The transverse-field Ising model on a heptagonal antiprism, at Γ = 1

With Pauli matrices on 14 sites, H = C − Γ Σ Xᵢ and C = Σ J ZᵢZⱼ over 28 bonds:
J = 1 on the path 1–2–…–14, 1–7, 1–8, 1–9, 2–9, 2–10, 3–10, 3–11, 4–11, 4–12, 5–12, 5–13, 6–13, 6–14, 7–14, 8–14
Bound the lowest energy E₀.

Bounds are rounded outwards (lower ones down, upper ones up), and the values g(b) are rounded down before they are summed. Errors come from the printed bounds.

C is least, −12, in 98 configurations, such as {1,3,6,8,10,12} down, which frustrates 1–8, 2–9, 3–10, 4–5, 4–11, 5–13, 7–14, 13–14. So −12 − 14×1 = −26 ≤ E₀ ≤ −14, the energy with every X = 1. Give each site half of its bonds' energy, of size at most ½Σ|J|. Xᵢ anticommutes with that, so E₀ ≥ −14×√(1² + 2²) ≥ −31.305. That ignores frustration. Sharing out only 0.25C, and bounding the rest by C's minimum, E₀ ≥ −0.75×12 − 14×√(1² + 0.5²) ≥ −24.653.

No off-diagonal element is positive, so E₀ ≥ min Hψ/ψ over configurations, for any ψ > 0 (Barta). Take ψ = r^(C/2) with r = 0.732. If flipping site i raises C by 2bᵢ, then Hψ/ψ = Σ g(bᵢ) with g(b) = −b/2 − 0.732ᵇ, which is at least −2.288 at b = 4, −1.536 at 2, −1 at 0, −0.867 at −2, −1.484 at −4. The worst configuration at each value of C:
C | configurations | down spins of the worst | Hψ/ψ
−12 | 98 | {1,3,6,8,10,12} | 2g(4) + 8g(2) + 4g(0) ≥ −20.864
−8 | 1666 | {1,4,6,8,10} | 3g(4) + 4g(2) + 5g(0) + 2g(−2) ≥ −19.742
−4 | 4592 | {1,3,6,8,10} | g(4) + 7g(2) + 2g(0) + 3g(−2) + g(−4) ≥ −19.125
0 | 4818 | {2,4,8,10} | 2g(4) + 4g(2) + 2g(0) + 4g(−2) + 2g(−4) ≥ −19.156
4 | 3066 | {1,3,8,10} | 6g(2) + 2g(0) + 2g(−2) + 4g(−4) ≥ −18.886
8 | 1526 | {1,6,8} | g(4) + 3g(2) + 2g(0) + 3g(−2) + 5g(−4) ≥ −18.917
12 | 406 | {2,8} | 2g(4) + 2g(0) + 4g(−2) + 6g(−4) ≥ −18.948
16 | 182 | {1,8} | 2g(2) + 2g(0) + 2g(−2) + 8g(−4) ≥ −18.678
20 | 28 | {1} | g(4) + 4g(−2) + 9g(−4) ≥ −19.112
28 | 2 | {} | 14g(−4) ≥ −20.776
So Barta's bound is E₀ ≥ −20.864.

The eigenvector certifies −18.80998 ≤ E₀ ≤ −18.80997. It has mean X ≈ 0.72, and weight ≈ 0.41 on the 98 minima of C. Optimized Barta and Rayleigh bounds, with sizes counted after symmetry, and errors from that upper end relative to the 4.80997 that it gains below −14:
  log ψ ∝ C (1 parameter): −20.856 (43%) and −18.428 (7.9%)
  a weight per bond (2 parameters): −20.174 (28%) and −18.504 (6.4%)
  + ZᵢZⱼ at distance 2 (4 parameters): −19.379 (12%) and −18.734 (1.6%)
  + all ZᵢZⱼ (7 parameters): −19.184 (7.8%) and −18.791 (0.39%)
  + any function of each bᵢ (9 parameters): −19.042 (4.8%) and −18.798 (0.25%)
Minimizing ⟨H⟩ subject only to ⟨O†O⟩ ≥ 0 needs no enumeration. It gives −19.888 (22%; 22 moments) with O spanned by 1 and single Paulis, −19.877 (22%; 51 moments) with bond ZZ too and −18.956 (3.0%; 357 moments, 1 s) with all bond strings.

The two simple lower bounds at other fields, each retuned, with wC shared out among the sites and the rest bounded by C's minimum:
Γ | w | anticommutation ≥ | r | Barta ≥ | E₀ ≤
0.25 | 0.05 | −15.17 | 0.54 | −13.63 | −13.11
3 | 0.7 | −49.95 | 0.8693 | −45.57 | −43.92
10 | 1 | −142.78 | 0.9536 | −141.31 | −140.65